Sturmian bounds for H₇⁶⁺ as a piece of the body-centred cubic lattice

Nuclei 1–7, each of charge 1, are fixed at (0,0,1), (0,2,1), (1,1,0), (1,1,2), (2,0,1), (2,2,1) and (3,3,2), in units of 1/√3. An electron in ℝ³, at distances r₁, …, r₇ from them, has H = −½Δ − 1/r₁ − … − 1/r₇ in atomic units. We enclose its ground energy E.

Bounds are rounded outwards (lower ones down, upper ones up), and the ratios Mv/v up for E's lower bound and down for its upper one. Gaps and percentages of −E come from the printed bounds.

The point group Cs makes the sites within {2,5} equivalent. The table gives the distances Rᵢⱼ, the potential of the other charges Zⱼ, and ⟨H⟩ (rounded up) in each nucleus's own 1s orbital. Distances, overlaps and matrices are shown rounded, but used unrounded.
site | to 1 | to 2 | to 3 | to 4 | to 5 | to 6 | to 7 | Σ Zⱼ/Rᵢⱼ | 1s energy
1 | 0 | 1.15 | 1 | 1 | 1.15 | 1.63 | 2.52 | 4.74 | −4.25
2 | 1.15 | 0 | 1 | 1 | 1.63 | 1.15 | 1.91 | 4.87 | −4.36
3 | 1 | 1 | 0 | 1.15 | 1 | 1 | 2 | 5.37 | −4.57
4 | 1 | 1 | 1.15 | 0 | 1 | 1 | 1.63 | 5.48 | −4.64
6 | 1.63 | 1.15 | 1 | 1 | 1.15 | 0 | 1 | 5.34 | −4.60
7 | 2.52 | 1.91 | 2 | 1.63 | 1.91 | 1 | 0 | 3.55 | −3.61
Site 4 gives E ≤ −4.64, and merging all 7 units of charge gives E ≥ −24.5.

In the inner product of −½Δ + k²/2, k/rᵢ = Σₙ Pᵢₙ/n, where Pᵢₙ projects on the n² Sturmians of shell n about site i (hydrogen orbitals, all with exponent k). So H ≥ −k²/2 exactly when K = Σ ZᵢPᵢₙ/n is at most k (Birman–Schwinger). Past shell N, replacing 1/n by 1/(N+1) raises K and gives a lower bound on E, while replacing it by 0 gives an upper bound. As Σₙ Pᵢₙ = 1, either leaves a finite matrix.

For N = 1, K ≤ 3.5 + ½Σ ZᵢPᵢ₁, and that sum's nonzero eigenvalues are those of Mᵢⱼ = S(Rᵢⱼ)Zⱼ, with the overlap S(R) = (1+kR)e^(−kR). For a positive v, the top one lies between the least and greatest (Mv)ᵢ/vᵢ (Collatz–Wielandt). At k = 4.2, S(1) = 0.078, S(1.15) = 0.046, S(1.63) = 0.0083, S(1.91) = 0.0029, S(2) = 0.0021 and the rest are under 0.0005. Here are M, with its columns summed over equivalent sites, and a v:
M | 1 | 2,5 | 3 | 4 | 6 | 7 | v | Mv/v
1 | 1 | 0.092 | 0.078 | 0.078 | 0.008 | <0.001 | 1 | 1.257
2 | 0.046 | 1.008 | 0.078 | 0.078 | 0.046 | 0.003 | 1 | 1.259
3 | 0.078 | 0.156 | 1 | 0.046 | 0.078 | 0.002 | 1 | 1.360
4 | 0.078 | 0.156 | 0.046 | 1 | 0.078 | 0.008 | 1 | 1.366
6 | 0.008 | 0.092 | 0.078 | 0.078 | 1 | 0.078 | 1 | 1.334
7 | <0.001 | 0.006 | 0.002 | 0.008 | 0.078 | 1 | 1 | 1.095
So K ≤ 3.5 + 1.366/2 ≤ 4.2, and E ≥ −8.82.
For the upper bound, K ≥ Σ ZᵢPᵢ₁. At k = 2.35, S(1) = 0.319, S(1.15) = 0.246, S(1.63) = 0.104, S(1.91) = 0.061, S(2) = 0.052 and S(2.52) = 0.019. Here are M, with its columns summed over equivalent sites, and a v:
M | 1 | 2,5 | 3 | 4 | 6 | 7 | v | Mv/v
1 | 1 | 0.492 | 0.319 | 0.319 | 0.104 | 0.019 | 10 | 2.383
2 | 0.246 | 1.104 | 0.319 | 0.319 | 0.246 | 0.061 | 10 | 2.418
3 | 0.319 | 0.639 | 1 | 0.246 | 0.319 | 0.052 | 12 | 2.359
4 | 0.319 | 0.639 | 0.246 | 1 | 0.319 | 0.104 | 12 | 2.381
6 | 0.104 | 0.492 | 0.319 | 0.319 | 1 | 0.319 | 11 | 2.384
7 | 0.019 | 0.122 | 0.052 | 0.104 | 0.319 | 1 | 5 | 2.359
So K reaches 2.359 ≥ 2.35, and E ≤ −2.76125.

More shells, with k tuned, give these bounds in interval arithmetic. Only functions invariant under Cs are needed, as the ground state is positive.
N | functions | tail 7/(N+1) | lower | upper | gap/(−E) | time
1 | 6 | 7/2 | −8.64 | −2.80 | 95% | 50 ms
2 | 25 | 7/3 | −6.52 | −4.67 | 30% | 30 ms
3 | 64 | 7/4 | −6.26 | −5.71 | 8.9% | 40 ms
4 | 130 | 7/5 | −6.20 | −6.03 | 2.8% | 50 ms
6 | 371 | 1 | −6.177 | −6.151 | 0.42% | 0.2 s
8 | 804 | 7/9 | −6.173 | −6.162 | 0.18% | 0.9 s
11 | 1936 | 7/12 | −6.1700 | −6.1656 | 0.071% | 5.2 s
From N = 6 to 11 the gap falls like N^−2.9. The upper bound passes site 4's −4.64 by N = 2. An uncertified Ritz calculation in 337 Gaussians gives −6.1683.

A cut only misprices the weight beyond it. Here, uncertified, are the N = 11 trial state's weights ⟨Pᵢₙ⟩ in percent, the Gaussians' ⟨1/rᵢ⟩ = −∂E/∂Zᵢ, and the same derivative of the N = 2 lower bound.
site | n=1 | 2 | 3 | 4 | 5 | 6 | n>6 | ⟨1/rᵢ⟩ | at N=2
1 | 14.1 | 36.7 | 36.6 | 10.1 | 1.2 | 0.4 | 0.9 | 1.06 | 1.26
2 | 16.7 | 39.8 | 34.8 | 7.0 | 0.7 | 0.2 | 0.8 | 1.11 | 1.27
3 | 27.7 | 45.7 | 23.6 | 1.6 | 0.6 | 0.2 | 0.6 | 1.31 | 1.48
4 | 30.6 | 46.3 | 20.8 | 0.9 | 0.7 | 0.1 | 0.6 | 1.36 | 1.50
6 | 23.2 | 41.1 | 29.3 | 4.9 | 0.6 | 0.2 | 0.7 | 1.22 | 1.32
7 | 1.3 | 8.0 | 25.0 | 35.5 | 21.4 | 5.4 | 3.4 | 0.623 | 0.876
So ⟨−½Δ⟩ ≈ −6.168 + 1.06 + 2×1.11 + 1.31 + 1.36 + 1.22 + 0.623 ≈ 1.6. Cutting only some sites from 8 shells to 2 drops the lower bound from −6.173 to −6.354 for {7} (2.9% of −E), −6.217 for {2,5} (0.71%), −6.205 for {1} (0.52%), −6.190 for {6} (0.28%), −6.183 for {3} (0.16%) and −6.181 for {4} (0.13%).

Taking one nucleus away, with the others fixed, releases its repulsion less the rise in E:
removed | N | new E | repulsion lost | net energy released
1 | 9 | [−5.2187, −5.2123] | [4.7417, 4.7418] | [3.784, 3.795]
2 | 7 | [−5.166, −5.151] | [4.8666, 4.8667] | [3.847, 3.868]
3 | 9 | [−5.0036, −4.9968] | [5.3660, 5.3661] | [4.192, 4.205]
4 | 9 | [−4.9613, −4.9541] | [5.4783, 5.4784] | [4.262, 4.275]
6 | 9 | [−5.0900, −5.0830] | [5.3444, 5.3445] | [4.257, 4.269]
7 | 16 | [−5.5707, −5.5695] | [3.5541, 3.5542] | [2.9536, 2.9593]
These bounds don't decide whether losing 4 or 6 releases most.